Completing the square for a Morse-like well

(a) A particle on the line has H = −d²/dx² + V with V = (1/2)e^(−3x) + e^(−2x) − 4e^(−x) (ħ²/2m = 1). E₀ is its lowest energy. Bound E₀ from below by factorizing H, and from above by a trial state.
(b) As in (a), with V = 4e^(−3x) + e^(−2x) − 4e^(−x).
(c) As in (a), with V = 9e^(−3x) + e^(−2x) − 4e^(−x).

Bounds are rounded outwards (lower ones down, upper ones up). Gaps, and the percentages by which bounds miss, come from the rounded numbers as printed.

(a) Put y = e^(−x) > 0, so that y′ = −y and V = y³/2 + y² − 4y.

For real W(x), integrating ‖ψ′ + Wψ‖² by parts gives H = A†A + U, with A = d/dx + W and U = V + W′ − W². As A†A ≥ 0, E₀ ≥ inf U, and a number lies under U if the difference can be written with no negative term.

With W = ay, U = y³/2 + (1 − a²)y² − (a + 4)y, and inf U is largest near a = −0.456. For W = −y/2,
  W′ = y/2 and W² = y²/4
  U = y³/2 + 3y²/4 − 7y/2
  U + 7/3 = y³/2 + 3y²/4 − 7y/2 + 7/3 = (y − 1)²(y/2 + 1) + (3/4)(y − 4/3)² ≥ 0
so E₀ ≥ −7/3 > −2.3334.

With W = by + a, U = y³/2 + (1 − b²)y² − (2ab + b + 4)y − a², and inf U is largest near a = 1.09 and b = −1.45. For W = 27/25 − 7y/5,
  W′ = 7y/5 and W² = 49y²/25 − 378y/125 + 729/625
  U = y³/2 − 24y²/25 + 53y/125 − 729/625
  U + 754/625 = y³/2 − 24y²/25 + 53y/125 + 1/25 = (y − 1)²(y/2 + 1/25) + y/250 ≥ 0
so E₀ ≥ −754/625 = −1.2064.

Upper bound. The mean energy of any trial state is at least E₀. Take ψ = φ = y^(7/6) e^(−5y/3), so that ψ′/φ = 5y/3 − 7/6. Averaging over the normalized φ², ⟨yⁿ⁺¹⟩/⟨yⁿ⟩ = (3n + 7)/10, so ⟨y⟩ = 7/10, ⟨y²⟩ = 7/10 and ⟨y³⟩ = 91/100. Then
  kinetic = ⟨25y²/9 − 35y/9 + 49/36⟩ = 35/18 − 49/18 + 49/36 = 7/12
  potential = ⟨y³/2 + y² − 4y⟩ = 91/200 + 7/10 − 14/5 = −329/200
and E₀ ≤ 7/12 − 329/200 = −637/600 < −1.0616.

So −1.2064 ≤ E₀ ≤ −1.0616, a gap of 14% of the binding energy. Numerically (uncertified) E₀ ≈ −1.06477. On the same scale the lower bounds −2.3334 and −1.2064 miss it by 119% and 13%, and the upper by 0.30%. In the numerical state, and for the last W, ⟨A†A⟩ makes up 16% of E₀ + 754/625 and ⟨U + 754/625⟩ the other 84%.

(b) Put y = e^(−x) > 0, so that y′ = −y and V = 4y³ + y² − 4y.

With W = ay, U = 4y³ + (1 − a²)y² − (a + 4)y, and inf U is largest near a = −0.999. For W = −y,
  W′ = y and W² = y²
  U = 4y³ − 3y
  U + 1 = 4y³ − 3y + 1 = (y − 1/2)²(4y + 4) ≥ 0
so E₀ ≥ −1.

With W = by + a, U = 4y³ + (1 − b²)y² − (2ab + b + 4)y − a², and inf U is largest near a = 0.618 and b = −2.24. For W = 5/8 − 9y/4,
  W′ = 9y/4 and W² = 81y²/16 − 45y/16 + 25/64
  U = 4y³ − 65y²/16 + 17y/16 − 25/64
  U + 25/64 = 4y³ − 65y²/16 + 17y/16 = 4y(y − 65/128)² + 127y/4096 ≥ 0
so E₀ ≥ −25/64 > −0.3907.

Upper bound. Take ψ = φ = y^(2/3) e^(−8y/3), so that ψ′/φ = 8y/3 − 2/3. Averaging over the normalized φ², ⟨yⁿ⁺¹⟩/⟨yⁿ⟩ = (3n + 4)/16, so ⟨y⟩ = 1/4, ⟨y²⟩ = 7/64 and ⟨y³⟩ = 35/512. Then
  kinetic = ⟨64y²/9 − 32y/9 + 4/9⟩ = 7/9 − 8/9 + 4/9 = 1/3
  potential = ⟨4y³ + y² − 4y⟩ = 35/128 + 7/64 − 1 = −79/128
and E₀ ≤ 1/3 − 79/128 = −109/384 < −0.2838.

A more flexible state does better. Take ψ = (1 + 2y)φ with φ = √y·e^(−10y/3), so that ψ′/φ = 20y²/3 + y/3 − 1/2. Averaging over the normalized φ², ⟨yⁿ⁺¹⟩/⟨yⁿ⟩ = 3(n + 1)/20, so ⟨y⟩ = 3/20, ⟨y²⟩ = 9/200, ⟨y³⟩ = 81/4000, ⟨y⁴⟩ = 243/20000 and ⟨y⁵⟩ = 729/80000. Then
  norm = ⟨4y² + 4y + 1⟩ = 9/50 + 3/5 + 1 = 89/50
  kinetic = ⟨400y⁴/9 + 40y³/9 − 59y²/9 − y/3 + 1/4⟩ = 27/50 + 9/100 − 59/200 − 1/20 + 1/4 = 107/200
  potential = ⟨16y⁵ + 20y⁴ − 8y³ − 15y² − 4y⟩ = 729/5000 + 243/1000 − 81/500 − 27/40 − 3/5 = −5241/5000
and E₀ ≤ (107/200 − 5241/5000)/(89/50) = −1283/4450 < −0.2883.

So −0.3907 ≤ E₀ ≤ −0.2883, a gap of 35% of the binding energy. Numerically (uncertified) E₀ ≈ −0.28883. On the same scale the lower bounds −1.0000 and −0.3907 miss it by 246% and 35%, and the upper bounds −0.2838 and −0.2883 by 1.7% and 0.18%. In the numerical state, and for the last W, ⟨A†A⟩ makes up 16% of E₀ + 25/64 and ⟨U + 25/64⟩ the other 84%.

(c) Put y = e^(−x) > 0, so that y′ = −y and V = 9y³ + y² − 4y.

With W = by + a, U = 9y³ + (1 − b²)y² − (2ab + b + 4)y − a², and inf U is largest near a = 0.444 and b = −2.70. For W = 9/20 − 11y/4,
  W′ = 11y/4 and W² = 121y²/16 − 99y/40 + 81/400
  U = 9y³ − 105y²/16 + 49y/40 − 81/400
  U + 81/400 = 9y³ − 105y²/16 + 49y/40 = 9y(y − 35/96)² + 147y/5120 ≥ 0
so E₀ ≥ −81/400 = −0.2025.

Upper bound. Take ψ = φ = y^(2/5) e^(−3y), so that ψ′/φ = 3y − 2/5. Averaging over the normalized φ², ⟨yⁿ⁺¹⟩/⟨yⁿ⟩ = (5n + 4)/30, so ⟨y⟩ = 2/15, ⟨y²⟩ = 1/25 and ⟨y³⟩ = 7/375. Then
  kinetic = ⟨9y² − 12y/5 + 4/25⟩ = 9/25 − 8/25 + 4/25 = 1/5
  potential = ⟨9y³ + y² − 4y⟩ = 21/125 + 1/25 − 8/15 = −122/375
and E₀ ≤ 1/5 − 122/375 = −47/375 < −0.12533.

A more flexible state does better. Take ψ = (1 + 2y)φ with φ = y^(1/3) e^(−4y), so that ψ′/φ = 8y² + 4y/3 − 1/3. Averaging over the normalized φ², ⟨yⁿ⁺¹⟩/⟨yⁿ⟩ = (3n + 2)/24, so ⟨y⟩ = 1/12, ⟨y²⟩ = 5/288, ⟨y³⟩ = 5/864, ⟨y⁴⟩ = 55/20736 and ⟨y⁵⟩ = 385/248832. Then
  norm = ⟨4y² + 4y + 1⟩ = 5/72 + 1/3 + 1 = 101/72
  kinetic = ⟨64y⁴ + 64y³/3 − 32y²/9 − 8y/9 + 1/9⟩ = 55/324 + 10/81 − 5/81 − 2/27 + 1/9 = 29/108
  potential = ⟨36y⁵ + 40y⁴ − 3y³ − 15y² − 4y⟩ = 385/6912 + 275/2592 − 5/288 − 25/96 − 1/3 = −9317/20736
and E₀ ≤ (29/108 − 9317/20736)/(101/72) = −3749/29088 < −0.12888.

So −0.20250 ≤ E₀ ≤ −0.12888, a gap of 57% of the binding energy. Numerically (uncertified) E₀ ≈ −0.129602. On the same scale the lower bound misses it by 56%, and the upper bounds −0.12533 and −0.12888 by 3.3% and 0.56%. In the numerical state, ⟨A†A⟩ makes up 19% of E₀ + 81/400 and ⟨U + 81/400⟩ the other 81%.